A renormalized lower bound for a spin-½ chain with XXX, YIY, XZ and X terms

Each site n ∈ ℤ has a spin ½, with Pauli matrices Xₙ, Yₙ, Zₙ, and

H = Σₙ [−XₙXₙ₊₁Xₙ₊₂ − 1.5 YₙYₙ₊₂ + 2 XₙZₙ₊₁ − 0.5 Xₙ].

Bound the ground-state energy per site, e, by consistent marginals that a matrix-product tensor compresses.

Bounds are rounded outwards (lower ones down, upper ones up). Gaps come from the printed numbers.

Take the matrix-product state with A(↑) = [[16, −9], [9, 8]] and A(↓) = [[25, 6], [−6, 14]]. On the entries 11, 12, 22 of a symmetric M, its transfer map M → ΣAMAᵀ is [[881, 12, 117], [−6, 361, 12], [117, −24, 260]], with leading eigenvalue 902.26. Contracting with the left and right fixed points [[0.846, 0.006], [0.006, 0.154]] and [[0.846, −0.006], [−0.006, 0.154]] (shown rounded) gives ⟨XₙXₙ₊₁Xₙ₊₂⟩ = 0.58197, ⟨YₙYₙ₊₂⟩ = 0.19530, ⟨XₙZₙ₊₁⟩ = −0.40376 and ⟨Xₙ⟩ = 0.82732, so e ≤ −2.0961. Bond dimension χ = 48 gives e ≤ −2.1430. The best product state found has −1.9637, which puts the correlation energy at about 0.1793. Gaps to −2.1430, in brackets below, are fractions of that.

Minimizing the energy over density matrices of a window whose left and right marginals agree gives e ≥ −2.859 on 3 sites (399%), −2.339 on 4 (109%), −2.278 on 5 (75%), −2.205 on 6 (35%) and −2.179 on 7 (20%), the last in 1 s.

Beyond six sites, keep only ω = (1⊗W⊗1)ρ(1⊗W⊗1)ᵀ, of side 4χ², where W sends the inner spins to the product of their matrices: ↑↑ → [[175, −216], [216, −17]], ↑↓ → [[454, −30], [177, 166]], ↓↑ → [[454, −177], [30, 166]], ↓↓ → [[589, 234], [−234, 160]], and so on. If R and L multiply in one more spin's matrix on the right and on the left, the next length's ω′ ⪰ 0 has tr_right ω′ = (1⊗R)ω(1⊗R)ᵀ and tr_left ω′ = (L⊗1)ω(L⊗1)ᵀ. The true state meets all these conditions whatever the tensor, so each entry below is a lower bound on e. A column ends when it stalls, closes the gap or grows costly.

sites | side of ρ | the tensor above | a χ = 3 tensor with energy −2.125 | a χ = 4 tensor with energy −2.1398
8 | 256 | −2.181 (21%), 0.1 s | −2.169 (15%), 0.5 s | −2.169 (15%), 2 s
12 | 4096 | −2.175 (18%), 0.2 s | −2.1511 (4.5%), 1 s | −2.1488 (3.2%), 9 s
16 | 65536 | −2.174 (17%), 0.3 s | −2.1488 (3.2%), 2 s | −2.1455 (1.4%), 16 s
24 | 2²⁴ | not run | −2.1484 (3.0%), 4 s | −2.14471 (0.95%), 34 s
32 | 2³² | not run | −2.1484 (3.0%), 5 s | not run

Compression leaves a gap of 0.00171 at best in this table, 21 times smaller than the 0.0360 of seven full sites. A random χ = 2 tensor gives −2.205 (35%) on 12 sites. Altogether −2.14471 ≤ e ≤ −2.1430. The lower bound comes from the table's entry for 24 sites and χ = 4, and the upper from the state with χ = 48, by separate certificates that are not printed.

uncertified mean | optimum on 24 sites, χ = 4 | a trial state of large χ
XₙXₙ₊₁Xₙ₊₂ | 0.5829 | 0.5892
YₙYₙ₊₂ | 0.2754 | 0.2663
XₙZₙ₊₁ | −0.3729 | −0.3732
Xₙ | 0.8056 | 0.8157